Local energies of the cluster chain in a field

Each site n ∈ ℤ has a spin ½, with Pauli matrices Xₙ, Yₙ, Zₙ, and

H = Σₙ [−ZₙXₙ₊₁Zₙ₊₂ − 0.5 Xₙ].

Bound the ground-state energy per site, e, by Barta's inequality with Jastrow functions.

Bounds are rounded outwards (lower ones down, upper ones up). Gaps come from the printed bounds.

No pattern of turns by π about z, repeating every one or two sites, makes all off-diagonal elements negative. So replace each by minus its size, which gives an energy e′ ≤ e. The gaps below include e − e′. The ground state is then nonnegative, so for any ψ > 0, e′ is an average of the local energy Hψ/ψ per site over configurations, and at least its minimum.

For ψ = 1 the local energy is −1.5 on the repeated pattern ↑, −5/6 on ↑↑↓, −1 on ↑↑↑↓ and −0.5 on ↑↑↓↓, and a search of all patterns finds nothing lower than −1.5.

For ψ = Πₙ u^((1/2) ZₙZₙ₊₂), lowering Zₙ multiplies ψ by u^(−Zₙ₋₂ − Zₙ₊₂) (with the values before the move).

pattern | local energy | at u = 8/7
↑ | −1.5u⁻² | −1.1484
↑↑↓ | −1/3 − 0.5u² | −0.9864
↑↑↑↓ | −0.25u⁻² − 0.75u² | −1.1710
↑↑↓↓ | −0.5u² | −0.6531

Each piece of the local energy depends on at most five consecutive spins, so a configuration is a path through overlapping words, and the lowest is a cycle. The table shows a few, including the lowest from a search of them all, the pattern ↑↑↑↓, so e ≥ −1.1710.

A matrix-product state of bond dimension 32 gives e ≤ −1.0635. Each row below optimizes one factor for every product of z components of its type and of even degree. The factors printed above were simplified, so a row of the same type can do better. A gap is the distance to −1.0635 as a fraction of |e| ≈ 1.0635.

products | factors | e ≥ | gap | some lowest patterns | time
pairs, distance ≤ 1 | 1 | −1.5 | 41% | ↑, ↑↓ | 0.01 s
pairs, distance ≤ 2 | 2 | −1.162 | 9.3% | ↑, ↑↓, ↑↓↓↓ | 0.01 s
pairs, distance ≤ 3 | 3 | −1.162 | 9.3% | ↑, ↑↓, ↑↓↓↓ | 0.01 s
pairs, distance ≤ 4 | 4 | −1.146 | 7.8% | ↑, ↑↓, ↑↑↑↑↑↓ | 0.01 s
pairs, distance ≤ 5 | 5 | −1.146 | 7.8% | ↑, ↑↓, ↑↑↑↑↑↓ | 0.01 s
pairs, distance ≤ 6 | 6 | −1.141 | 7.3% | ↑↑↑↓, ↑↑↑↑↓, ↑↑↑↑↑↓↑↓ | 0.05 s
degree ≤ 4, distance ≤ 5 | 15 | −1.079 | 1.5% | ↑, ↑↓, ↑↓↓ | 0.09 s
degree ≤ 4, distance ≤ 6 | 26 | −1.0719 | 0.79% | ↑, ↑↓, ↑↑↓↓ | 0.2 s

So local energies and that state give −1.0719 ≤ e ≤ −1.0635. The lower bound comes from the optimized factors of the row “degree ≤ 4, distance ≤ 6”, by a separate certificate that is not printed. For comparison, locally translation-invariant density matrices on six spins give e ≥ −1.078 (0.1 s), a gap of 0.0145, which is 1.7 times wider than the 0.0084 of local energies.